Frustration among ten commuting Pauli strings on six qubits

Each site has a spin ½ with Pauli matrices X, Y, Z, and a string is a product of these. Using the relations among its commuting terms, find the lowest eigenvalue E₀ of
  (a) H = −Z₁Y₃ + Z₁X₅ + Z₁X₆ − X₂Y₃ − X₂Z₄ − X₂X₅ + Y₃Z₄ − Y₃X₅ − Y₃X₆ + X₅X₆
  (b) H = Z₁Z₂ + Z₁Y₃ + Z₁Z₄ + Z₁X₆ + Z₂Y₅ − Z₂X₆ − Y₃Y₅ − Y₃X₆ + Z₄Y₅ − Y₅X₆
  (c) H = −Z₁X₂ + 2Z₁Z₄ − Z₁X₅ − X₂Y₃ − 2X₂Z₄ − 2X₂X₅ − 2X₂Z₆ − Y₃X₅ − 2Z₄X₅ + Z₄Z₆
  (d) H = −2Z₁X₃ − 2Z₁Y₄ − 2Z₁Y₆ + X₂X₃ − X₂Y₄ + X₂Y₅ + X₃Y₄ − X₃Y₅ + X₃Y₆ + 2Y₄Y₆

(a) Give each string the sign that H favours: g₁ = Z₁Y₃, g₂ = −Z₁X₅, g₃ = −Z₁X₆, g₄ = X₂Y₃, g₅ = X₂Z₄, g₆ = X₂X₅, g₇ = −Y₃Z₄, g₈ = Y₃X₅, g₉ = Y₃X₆, g₁₀ = −X₅X₆. With the projectors uₖ = (1 − gₖ)/2,
  H = −10 + 2u₁ + 2u₂ + 2u₃ + 2u₄ + 2u₅ + 2u₆ + 2u₇ + 2u₈ + 2u₉ + 2u₁₀.

Where a product is −1, at least one factor is −1. Among the frustrated products are
  g₁g₂g₈ = (−Y₃X₅)(Y₃X₅) = −1, so u₁ + u₂ + u₈ ≥ 1
  g₁g₃g₉ = (−Y₃X₆)(Y₃X₆) = −1, so u₁ + u₃ + u₉ ≥ 1
  g₂g₃g₁₀ = (X₅X₆)(−X₅X₆) = −1, so u₂ + u₃ + u₁₀ ≥ 1
  g₄g₅g₇ = (Y₃Z₄)(−Y₃Z₄) = −1, so u₄ + u₅ + u₇ ≥ 1
  g₈g₉g₁₀ = (X₅X₆)(−X₅X₆) = −1, so u₈ + u₉ + u₁₀ ≥ 1
With weights 1, 1, 1, 2 and 1 they add up to 2u₁ + 2u₂ + 2u₃ + 2u₄ + 2u₅ + 2u₇ + 2u₈ + 2u₉ + 2u₁₀ ≥ 6. No coefficient exceeds H's, so E₀ ≥ −10 + 6 = −4.

The strings g₁, g₂, g₃, g₄ and g₅ are independent, so some state has g₁ = g₂ = g₅ = 1, g₃ = g₄ = −1. In it
  g₆ = −g₁g₂g₄ = 1
  g₇ = −g₄g₅ = 1
  g₈ = −g₁g₂ = −1
  g₉ = −g₁g₃ = 1
  g₁₀ = −g₂g₃ = 1
It pays for g₃, g₄ and g₈, and has energy −10 + 2 + 2 + 2 = −4. The bounds meet, so E₀ = −4.

(b) Let g₁ = −Z₁Z₂, g₂ = −Z₁Y₃, g₃ = −Z₁Z₄, g₄ = −Z₁X₆, g₅ = −Z₂Y₅, g₆ = Z₂X₆, g₇ = Y₃Y₅, g₈ = Y₃X₆, g₉ = −Z₄Y₅, g₁₀ = Y₅X₆. Then
  H = −10 + 2u₁ + 2u₂ + 2u₃ + 2u₄ + 2u₅ + 2u₆ + 2u₇ + 2u₈ + 2u₉ + 2u₁₀.

Among the frustrated products are
  g₅g₆g₁₀ = (−Y₅X₆)(Y₅X₆) = −1, so u₅ + u₆ + u₁₀ ≥ 1
  g₂g₃g₇g₉ = (Y₃Z₄)(Y₃Y₅)(−Z₄Y₅) = (Z₄Y₅)(−Z₄Y₅) = −1, so u₂ + u₃ + u₇ + u₉ ≥ 1
With weights 2 and 2 they add up to 2u₂ + 2u₃ + 2u₅ + 2u₆ + 2u₇ + 2u₉ + 2u₁₀ ≥ 4, so E₀ ≥ −10 + 4 = −6.

The strings g₁, g₂, g₃, g₄ and g₅ are independent, so some state has g₁ = g₂ = g₃ = g₄ = g₅ = 1. In it
  g₆ = g₁g₄ = 1
  g₇ = −g₁g₂g₅ = −1
  g₈ = g₂g₄ = 1
  g₉ = g₁g₃g₅ = 1
  g₁₀ = −g₁g₄g₅ = −1
It pays for g₇ and g₁₀, and has energy −10 + 2 + 2 = −6. The bounds meet, so E₀ = −6.

(c) Let g₁ = Z₁X₂, g₂ = −Z₁Z₄, g₃ = Z₁X₅, g₄ = X₂Y₃, g₅ = X₂Z₄, g₆ = X₂X₅, g₇ = X₂Z₆, g₈ = Y₃X₅, g₉ = Z₄X₅, g₁₀ = −Z₄Z₆. Then
  H = −15 + 2u₁ + 4u₂ + 2u₃ + 2u₄ + 4u₅ + 4u₆ + 4u₇ + 2u₈ + 4u₉ + 2u₁₀.

Among the frustrated products are
  g₁g₂g₅ = (−X₂Z₄)(X₂Z₄) = −1, so u₁ + u₂ + u₅ ≥ 1
  g₂g₃g₉ = (−Z₄X₅)(Z₄X₅) = −1, so u₂ + u₃ + u₉ ≥ 1
  g₅g₇g₁₀ = (Z₄Z₆)(−Z₄Z₆) = −1, so u₅ + u₇ + u₁₀ ≥ 1
With weights 2, 2 and 2 they add up to 2u₁ + 4u₂ + 2u₃ + 4u₅ + 2u₇ + 2u₉ + 2u₁₀ ≥ 6, so E₀ ≥ −15 + 6 = −9.

The strings g₁, g₂, g₃, g₄ and g₇ are independent, so some state has g₁ = g₃ = g₄ = g₇ = 1, g₂ = −1. In it
  g₅ = −g₁g₂ = 1
  g₆ = g₁g₃ = 1
  g₈ = g₁g₃g₄ = 1
  g₉ = −g₂g₃ = 1
  g₁₀ = g₁g₂g₇ = −1
It pays for g₂ and g₁₀, and has energy −15 + 4 + 2 = −9. The bounds meet, so E₀ = −9.

(d) Let g₁ = Z₁X₃, g₂ = Z₁Y₄, g₃ = Z₁Y₆, g₄ = −X₂X₃, g₅ = X₂Y₄, g₆ = −X₂Y₅, g₇ = −X₃Y₄, g₈ = X₃Y₅, g₉ = −X₃Y₆, g₁₀ = −Y₄Y₆. Then
  H = −14 + 4u₁ + 4u₂ + 4u₃ + 2u₄ + 2u₅ + 2u₆ + 2u₇ + 2u₈ + 2u₉ + 4u₁₀.

Among the frustrated products are
  g₁g₂g₇ = (X₃Y₄)(−X₃Y₄) = −1, so u₁ + u₂ + u₇ ≥ 1
  g₁g₃g₉ = (X₃Y₆)(−X₃Y₆) = −1, so u₁ + u₃ + u₉ ≥ 1
  g₂g₃g₁₀ = (Y₄Y₆)(−Y₄Y₆) = −1, so u₂ + u₃ + u₁₀ ≥ 1
With weights 2, 2 and 2 they add up to 4u₁ + 4u₂ + 4u₃ + 2u₇ + 2u₉ + 2u₁₀ ≥ 6, so E₀ ≥ −14 + 6 = −8.

The strings g₁, g₂, g₃, g₄ and g₆ are independent, so some state has g₁ = g₃ = g₄ = g₆ = 1, g₂ = −1. In it
  g₅ = −g₁g₂g₄ = 1
  g₇ = −g₁g₂ = 1
  g₈ = g₄g₆ = 1
  g₉ = −g₁g₃ = −1
  g₁₀ = −g₂g₃ = 1
It pays for g₂ and g₉, and has energy −14 + 4 + 2 = −8. The bounds meet, so E₀ = −8.